Which solvable potential comes closest to a potential that changes its power?

In the continuum in three dimensions, H = −∇² + V(r) (ħ = 1, mass ½), with V(r) = 0.5√(1 + r). With n radial nodes, bound the levels (n = 0, ℓ = 0), (n = 0, ℓ = 1), (n = 1, ℓ = 0) and (n = 1, ℓ = 1) by pointwise comparison with solvable potentials. Errors, in brackets, are relative to the kinetic energy.

Bounds are rounded outwards (lower ones down, upper ones up). Errors and the gap come from the printed numbers.

Let U be V plus the centrifugal term. If U − W ≥ c everywhere, min–max puts each level above c plus W's level, and U − W ≤ c puts it below. Each c is proved in interval arithmetic, for rounded parameters. Only some of the forms tried are listed. On each side the last is the best, leaving aside any that barely improves on a simpler one. Errors are measured from the middle of the node count's interval.

For n = 0, ℓ = 0, U = 0.5√(1 + r), and a validated node count gives 1.1944 < E < 1.1945, with a kinetic energy near 0.188.
- The Coulomb form, W = s(s − 1)/r² − b/r, has the level −b²/(2n + 2s)². With s = 1 and b = 0.815: W = −0.815/r and U − W ≥ 1.2613, tightest at r ≈ 2.5. Adding −(0.815/2)² ≈ −0.1661 gives E ≥ 1.095 (53%).
- The Pöschl–Teller form, W = α²s(s − 1)/sinh²(αr) − α²b(b + 1) sech²(αr), has the level −α²(b − s − 2n)² if b > s + 2n. With α = 0.24, s = 0.92 and b = 3.01: W = −0.00423936/sinh²(0.24r) − 0.69523776 sech²(0.24r) and U − W ≥ 1.4315, tightest at r ≈ 1.2 and 4.1. Adding −(0.24·2.09)² ≈ −0.2516 gives E ≥ 1.179 (8.2%).
- From below, the search found no gain from moving s away from 1 in the Coulomb form.
- The oscillator form, W = s(s − 1)/r² + b²r², has the level b(4n + 2s + 1). With s = 1 and b = 0.134: W = 0.017956r² and U − W ≤ 0.8414, tightest at r ≈ 3.3. Adding 0.134·3 ≈ 0.4020 gives E ≤ 1.244 (26%).
- The trigonometric Rosen–Morse form, W = s(s − 1)α²/sin²(αr) − bα cot(αr), has the level −b²/(2n + 2s)² + α²(n + s)² inside a wall at π/α. With α = 0.34, s = 1.35 and b = 0.934: W = 0.054621/sin²(0.34r) − 0.31756 cot(0.34r) and U − W ≤ 1.1309, tightest at r ≈ 1.3 and 4.5. Adding 0.459² − (0.934/2.7)² ≈ 0.0910 gives E ≤ 1.222 (15%).
- From above, the search found no gain from moving s away from 1 in the oscillator form.
The gap is 23%. This is how far the two best curves lie from U:
r | 0.8 | 1.7 | 3 | 4.7 | 6.7
probability inside r | 2% | 15% | 50% | 85% | 98%
Pöschl–Teller, below | 0.0231 | 0.0054 | 0.0060 | 0.0032 | 0.0598
trigonometric Rosen–Morse, above | 0.0783 | 0.0055 | 0.0111 | 0.0005 | 0.1094

For n = 0, ℓ = 1, U = 0.5√(1 + r) + 2/r², and a validated node count gives 1.43568 < E < 1.43569, with a kinetic energy near 0.244.
- Coulomb, with s = 2 and b = 1.91: W = 2/r² − 1.91/r and U − W ≥ 1.5949, tightest at r ≈ 4.2. Adding −(1.91/4)² ≈ −0.2280 gives E ≥ 1.366 (29%).
- Pöschl–Teller, with α = 0.15, s = 1.85 and b = 5.69: W = 0.03538125/sinh²(0.15r) − 0.85648725 sech²(0.15r) and U − W ≥ 1.76172, tightest at r ≈ 2.6 and 5.9. Adding −(0.15·3.84)² ≈ −0.33178 gives E ≥ 1.4299 (2.4%).
- Oscillator, with s = 2 and b = 0.102: W = 2/r² + 0.010404r² and U − W ≤ 0.9648, tightest at r ≈ 4.9. Adding 0.102·5 ≈ 0.5100 gives E ≤ 1.475 (16%).
- Trigonometric Rosen–Morse, with α = 0.21, s = 2.53 and b = 2.08: W = 0.17070669/sin²(0.21r) − 0.4368 cot(0.21r) and U − W ≤ 1.33042, tightest at r ≈ 2.7 and 6.0. Adding 0.5313² − (2.08/5.06)² ≈ 0.11330 gives E ≤ 1.4438 (3.3%).

For n = 1, ℓ = 0, U = 0.5√(1 + r), and a validated node count gives 1.5744 < E < 1.5745, with a kinetic energy near 0.274.
- Pöschl–Teller, with α = 0.16, s = 0.91 and b = 5.78: W = −0.00209664/sinh²(0.16r) − 1.00322304 sech²(0.16r) and U − W ≥ 1.764, tightest at r ≈ 1.1 and 7.2. Adding −(0.16·2.87)² ≈ −0.2109 gives E ≥ 1.553 (7.8%).
- Oscillator, with s = 1 and b = 0.0846: W = 0.00715716r² and U − W ≤ 1.067, tightest at r ≈ 6.4. Adding 0.0846·7 ≈ 0.5922 gives E ≤ 1.660 (31%).
- Trigonometric Rosen–Morse, with α = 0.22, s = 1.6 and b = 1.61: W = 0.046464/sin²(0.22r) − 0.3542 cot(0.22r) and U − W ≤ 1.3841, tightest at r ≈ 1.4 and 7.9. Adding 0.572² − (1.61/5.2)² ≈ 0.2313 gives E ≤ 1.616 (15%).

For n = 1, ℓ = 1, U = 0.5√(1 + r) + 2/r², and a validated node count gives 1.7363 < E < 1.7364, with a kinetic energy near 0.310.
- Coulomb, with s = 2 and b = 3.16: W = 2/r² − 3.16/r and U − W ≥ 1.8485, tightest at r ≈ 5.7. Adding −(3.16/6)² ≈ −0.2774 gives E ≥ 1.571 (53%).
- Pöschl–Teller, with α = 0.11, s = 1.79 and b = 9.1: W = 0.01711061/sinh²(0.11r) − 1.112111 sech²(0.11r) and U − W ≥ 2.0667, tightest at r ≈ 2.5 and 9.3. Adding −(0.11·5.31)² ≈ −0.3412 gives E ≥ 1.725 (3.7%).
- Oscillator, with s = 2 and b = 0.073: W = 2/r² + 0.005329r² and U − W ≤ 1.1591, tightest at r ≈ 7.9. Adding 0.073·9 ≈ 0.6570 gives E ≤ 1.817 (26%).
- Trigonometric Rosen–Morse, with α = 0.16, s = 2.77 and b = 2.94: W = 0.12551424/sin²(0.16r) − 0.4704 cot(0.16r) and U − W ≤ 1.5408, tightest at r ≈ 2.6 and 9.3. Adding 0.6032² − (2.94/7.54)² ≈ 0.2118 gives E ≤ 1.753 (5.4%).

By these comparisons, the step from (n = 0, ℓ = 1) up to (n = 1, ℓ = 0) is between 0.109 and 0.187, which proves their order.